Three-photon Rabi model with a Kerr term: which of two sectors lies lower

A doublet (σz = ±1, σ₊ = σ₋† = |↑⟩⟨↓|) couples to an untruncated oscillator a. In units of a's quantum,
H = a†a + 2.5σz + 0.2a†²a² + 0.1(a³ + a†³)(σ₊ + σ₋).
E₁ is the lowest energy among the states that H connects to |0,↓⟩ (no quanta), and E₂ the same for |1,↓⟩. Enclose E₂ − E₁.

Bounds are rounded outwards (lower ones down, upper ones up), and pivots are rounded down. Gaps come from the printed numbers.

First sector. a³σ₊ annihilates |0,↓⟩, and a†³σ₊ and a†³σ₋ alternately generate |0,↓⟩, |3,↑⟩, |6,↓⟩, |9,↑⟩, |12,↓⟩, …. In this chain d(n) = ⟨n|H|n⟩ and β(n) = ⟨n−1|H|n⟩², counting sites from 0.
|6j,↓⟩: d(2j) = 6j − 2.5 + 0.2(6j)(6j−1) = 7.2j² + 4.8j − 2.5, β(2j) = 0.01(6j)(6j−1)(6j−2).
|6j+3,↑⟩: d(2j+1) = (6j+3) + 2.5 + 0.2(6j+3)(6j+2) = 7.2j² + 12j + 6.7, β(2j+1) = 0.01(6j+3)(6j+2)(6j+1).
Thus d = −2.5, 6.7, 9.5, 25.9, 35.9, 59.5, 76.7, 107.5, … and β = 0, 0.06, 1.2, 5.04, 13.2, 27.3, 48.96, 79.8, ….

Second sector. a³σ₊ annihilates |1,↓⟩, and a†³σ₊ and a†³σ₋ alternately generate |1,↓⟩, |4,↑⟩, |7,↓⟩, |10,↑⟩, |13,↓⟩, ….
|6j+1,↓⟩: d(2j) = (6j+1) − 2.5 + 0.2(6j+1)(6j) = 7.2j² + 7.2j − 1.5, β(2j) = 0.01(6j+1)(6j)(6j−1).
|6j+4,↑⟩: d(2j+1) = (6j+4) + 2.5 + 0.2(6j+4)(6j+3) = 7.2j² + 14.4j + 8.9, β(2j+1) = 0.01(6j+4)(6j+3)(6j+2).
Thus d = −1.5, 8.9, 12.9, 30.5, 41.7, 66.5, 84.9, 116.9, … and β = 0, 0.24, 2.1, 7.2, 17.16, 33.6, 58.14, 92.4, ….

In the first sector, ψ = (50, −1) has Σψ² = 2501 and Σdψ² = −6250 + 6.7 = −6243.3, and the links subtract 2(50√0.06) ≥ 24.4, so ⟨H⟩ ≤ (−6243.3 − 24.4)/2501 ≤ −2.506. For any weight q > 0, a link can lower the energy by at most qψ(n)² + (β/q)ψ(n−1)², by a completed square. So H ≥ diag R, with R(n) = d(n) − q(n) − β(n+1)/q(n+1) and q(0) = 0. In the second sector, q(2j) = 0.2(6j+1)(6j) and q(2j+1) = 0.2(6j+4)(6j+3) give
R(2j) = 7.2j² + 7.2j − 1.5 − 0.2(6j+1)(6j) − 0.05(6j+2) = 5.7j − 1.6,
R(2j+1) = 7.2j² + 14.4j + 8.9 − 0.2(6j+4)(6j+3) − 0.05(6j+5) = 5.7j + 6.25.
Beyond site 3, R(n) ≥ R(4) = 9.8 ≥ x = −1.525, so there the pivots of H − x, eliminated inwards by p(n) = d(n) − x − β(n+1)/p(n+1), are at least q(n). From q(4) = 31.2, rounding down:
p(3): 32.025 − 17.16/31.2 → 31.475
p(2): 14.425 − 7.2/31.475 → 14.196
p(1): 10.425 − 2.1/14.196 → 10.277
p(0): 0.025 − 0.24/10.277 → 0.001
All are positive, so E₂ ≥ −1.525 > −2.506 ≥ E₁.

Conversely, for E₂, ψ = (20, −1) has Σψ² = 401 and Σdψ² = −600 + 8.9 = −591.1, and the links subtract 2(20√0.24) ≥ 19.59, so ⟨H⟩ ≤ (−591.1 − 19.59)/401 ≤ −1.522. For E₁, q(2j) = 0.2(6j)(6j−1) and q(2j+1) = 0.2(6j+3)(6j+2) give
R(2j) = 7.2j² + 4.8j − 2.5 − 0.2(6j)(6j−1) − 0.05(6j+1) = 5.7j − 2.55,
R(2j+1) = 7.2j² + 12j + 6.7 − 0.2(6j+3)(6j+2) − 0.05(6j+4) = 5.7j + 5.3.
Beyond site 3, R(n) ≥ R(4) = 8.85 ≥ x = −2.508, and from q(4) = 26.4:
p(3): 28.408 − 13.2/26.4 → 27.908
p(2): 12.008 − 5.04/27.908 → 11.827
p(1): 9.208 − 1.2/11.827 → 9.106
p(0): 0.008 − 0.06/9.106 → 0.001
Hence 0.981 ≤ E₂ − E₁ ≤ −1.522 + 2.508 = 0.986.

With more digits, and the two gaps' sum relative to the splitting of about 0.983:
last site kept | E₁ | E₂ | both gaps/splitting | decided | time
1 | [−2.50667, −2.50651] | [−1.52360, −1.52302] | 7.5e-4 | yes | 8 ms
2 | [−2.5065908, −2.5065885] | [−1.5233609, −1.5233514] | 1.2e-5 | yes | 9 ms
3 | [−2.506589701, −2.506589680] | [−1.523356726, −1.523356632] | 1.2e-7 | yes | 9 ms
So 0.98323295 ≤ E₂ − E₁ ≤ 0.98323307 from the last row, against 1 without the coupling. The last row's upper states have ⟨a†a⟩ ≈ 0.00221 and ⟨σz⟩ ≈ −0.999, against ⟨a†a⟩ ≈ 1.01 and ⟨σz⟩ ≈ −0.995 (uncertified).

With the couplings scaled by λ:
λ | E₂ − E₁
0.25 | [0.998, 0.999]
0.5 | [0.995, 0.996]
0.75 | [0.990, 0.991]
1 | [0.983, 0.984]
1.25 | [0.973, 0.974]
1.5 | [0.961, 0.962]
2 | [0.930, 0.931]